Temple's bound for LiHe₂H₃⁹⁺ as a piece of the triangular lattice

Nuclei 1–6, of charges 1, 1, 3, 2, 2, 1, are fixed in the xy plane at (0,0), (2,0), (3,1), (5,1), (7,1) and (9,1), with x in units of 0.3 and y in units of 0.3√3. An electron in ℝ³, at distances r₁, …, r₆ from them, has H = −½Δ − 1/r₁ − 1/r₂ − 3/r₃ − 2/r₄ − 2/r₅ − 1/r₆ in atomic units. We enclose its ground energy E from a trial function's mean ⟨H⟩ and variance σ².

Bounds are rounded outwards (lower ones down, upper ones up), and gaps come from the printed numbers. Each basis's ⟨H⟩ and Eckart's numerator are rounded up, and ρ and Eckart's denominator down.

The point group is Cs, and no two sites are equivalent. The distances, which the sums use unrounded, are
site | to 1 | to 2 | to 3 | to 4 | to 5 | to 6 | others' charge/distance, summed | ⟨H⟩ in its 1s orbital
1 | 0 | 0.6 | 1.04 | 1.59 | 2.16 | 2.75 | 7.10 | −5.88
2 | 0.6 | 0 | 0.6 | 1.04 | 1.59 | 2.16 | 10.3 | −6.95
3 | 1.04 | 0.6 | 0 | 0.6 | 1.2 | 1.8 | 8.18 | −12.3
4 | 1.59 | 1.04 | 0.6 | 0 | 0.6 | 1.2 | 10.8 | −11.0
5 | 2.16 | 1.59 | 1.2 | 0.6 | 0 | 0.6 | 8.59 | −9.52
6 | 2.75 | 2.16 | 1.8 | 1.2 | 0.6 | 0 | 7.49 | −5.90

The ground state has no node, so the group leaves it unchanged, and all trial functions below are invariant too. If ρ is at most the next level of that symmetry, then ⟨(H−E)(H−ρ)⟩ ≥ 0, so E ≥ ⟨H⟩ − σ²/(ρ − ⟨H⟩) once ⟨H⟩ < ρ. Birman–Schwinger with N Sturmian shells on each of the 6 sites and a bounded tail certifies these floors under the first three such levels:
N | lowest | second | third | time
2 | −15.6 | −12.8 | −10.5 | 30 ms
4 | −13.5 | −10.5 | −7.75 | 40 ms
6 | −13.2 | −10.2 | −7.44 | 0.1 s
8 | −13.1 | −10.1 | −7.39 | 0.5 s
10 | −13.08 | −10.03 | −7.369 | 2.4 s
So take ρ = −10.1.

As a first trial function u, add up
e^(−10r₂²);
e^(−1.2r₃²) + 10e^(−10r₃²);
3e^(−1.2r₄²) + 6e^(−10r₄²);
−e^(−1.2r₅²) + 2e^(−10r₅²).
With T = −½Δ and V = T − H, normalized u has ⟨T⟩ = 4.87, ⟨V⟩ = 17.45, ‖Tu‖² = 80.0, 2⟨Tu,Vu⟩ = 265.2 and ⟨V²⟩ = 376.7. So ⟨H⟩ is in [−12.58, −12.57] and σ² = ‖Hu‖² − ⟨H⟩² ≈ 80.0 − 265.2 + 376.7 − 158.2, from unrounded integrals, is at most 33.3, which gives E ≥ −12.58 − 33.3/2.47 ≥ −26.1.

Now give each site Gaussians with exponents 0.25×2.5ʲ, j = 0–31 for s, 1–10 for p, 1–6 for d and 2–4 for f, and keep their combinations of that symmetry; the interval integrals take 17 s. Temple uses the Ritz vector, and Lehmann's bound is Temple's maximized over the basis, which grows in j or in angular momentum, whichever gives the smaller σ². The split is the percentage of σ² within 0.04 of a site, from 0.04 to 0.4, and beyond 0.4 (uncertified).
basis | size | ⟨H⟩ | σ² ≤ | split | Temple | Lehmann | its gap/(−E)
s, j≤3 | 24 | −12.65 | 25.2 | 41/52/7 | −22.6 | −20.4 | 59%
s, j≤6 | 42 | −13.00 | 15.0 | 85/14/1 | −18.2 | −16.5 | 27%
s, j≤10 | 66 | −13.016 | 3.46 | 79/17/4 | −14.21 | −13.95 | 7.2%
s, j≤15 | 96 | −13.016 | 1.01 | 30/55/15 | −13.37 | −13.32 | 2.3%
sp, j≤15 | 216 | −13.047 | 0.359 | 82/15/3 | −13.17 | −13.16 | 0.87%
sp, j≤20 | 246 | −13.0477 | 0.0943 | 34/56/10 | −13.080 | −13.076 | 0.22%
spd, j≤20 | 354 | −13.0486 | 0.0308 | 95/4/1 | −13.060 | −13.059 | 0.080%
spd, j≤25 | 384 | −13.04863 | 0.00460 | 68/24/8 | −13.0502 | −13.0501 | 0.011%
spd, j≤31 | 420 | −13.048634 | 0.00181 | 19/61/20 | −13.04925 | −13.04914 | 0.0039%
spdf, j≤31 | 492 | −13.048641 | 0.000943 | 25/53/22 | −13.04897 | −13.04893 | 0.0022%
In the last row Temple's bound is 0.000943/2.95 ≈ 0.00032 under ⟨H⟩, and beats the Sturmian floor −13.08.

Raising the top exponent from 2.3×10⁷ to 2.2×10⁹ divides σ² by 6.7 and lifts Temple's bound by 0.0098, while the unrounded ⟨H⟩ moves by less than 10⁻⁹. A missing cusp costs variance in proportion to (charge × ψ)² at the site. The best ψ has |ψ| = 0.095 at {1}, |ψ| = 0.51 at {2}, |ψ| = 2.7 at {3}, |ψ| = 1.6 at {4}, |ψ| = 0.56 at {5} and |ψ| = 0.068 at {6}, which, counting every site, predicts shares of <1%, <1%, 85%, 13%, 2% and <1%; within 0.04 of the sites, the row spd, j≤20 has <1%, <1%, 84%, 14%, 2% and <1%.

Leaving out some of the 492 functions moves the two unrounded bounds as follows:
left out | ⟨H⟩ rises by | Lehmann falls by
j>10 | 4.4×10⁻⁵ | 0.70
exponents up to 0.625 | 2.9×10⁻⁵ | 0.00016
p | 0.0016 | 0.036
d | 0.00064 | 0.013
f | 6.5×10⁻⁶ | 0.00021
those on {1} | 5.3×10⁻⁵ | 0.0017
those on {2} | 0.0016 | 0.031
those on {3} | 0.20 | 0.35
those on {4} | 0.046 | 0.23
those on {5} | 0.0051 | 0.012
those on {6} | 2.6×10⁻⁵ | 0.00077

With ρ = −12.8 from N = 2, Temple's last gap would be 0.0038 in place of 0.00032. Lehmann's method with two levels under ρ = −7.37 gives E ≥ −13.04879. Its floor for the second level of this symmetry, with the second Ritz value, puts that level in [−9.99346, −9.99330], which is [3.05518, 3.05549] above E. By Eckart's inequality, at most (⟨H⟩ − E)/(ρ − E) ≤ 0.00015/2.94 ≤ 5.2×10⁻⁵ of the last Ritz vector's squared norm lies outside the true state. Altogether −13.04879 ≤ E ≤ −13.048641.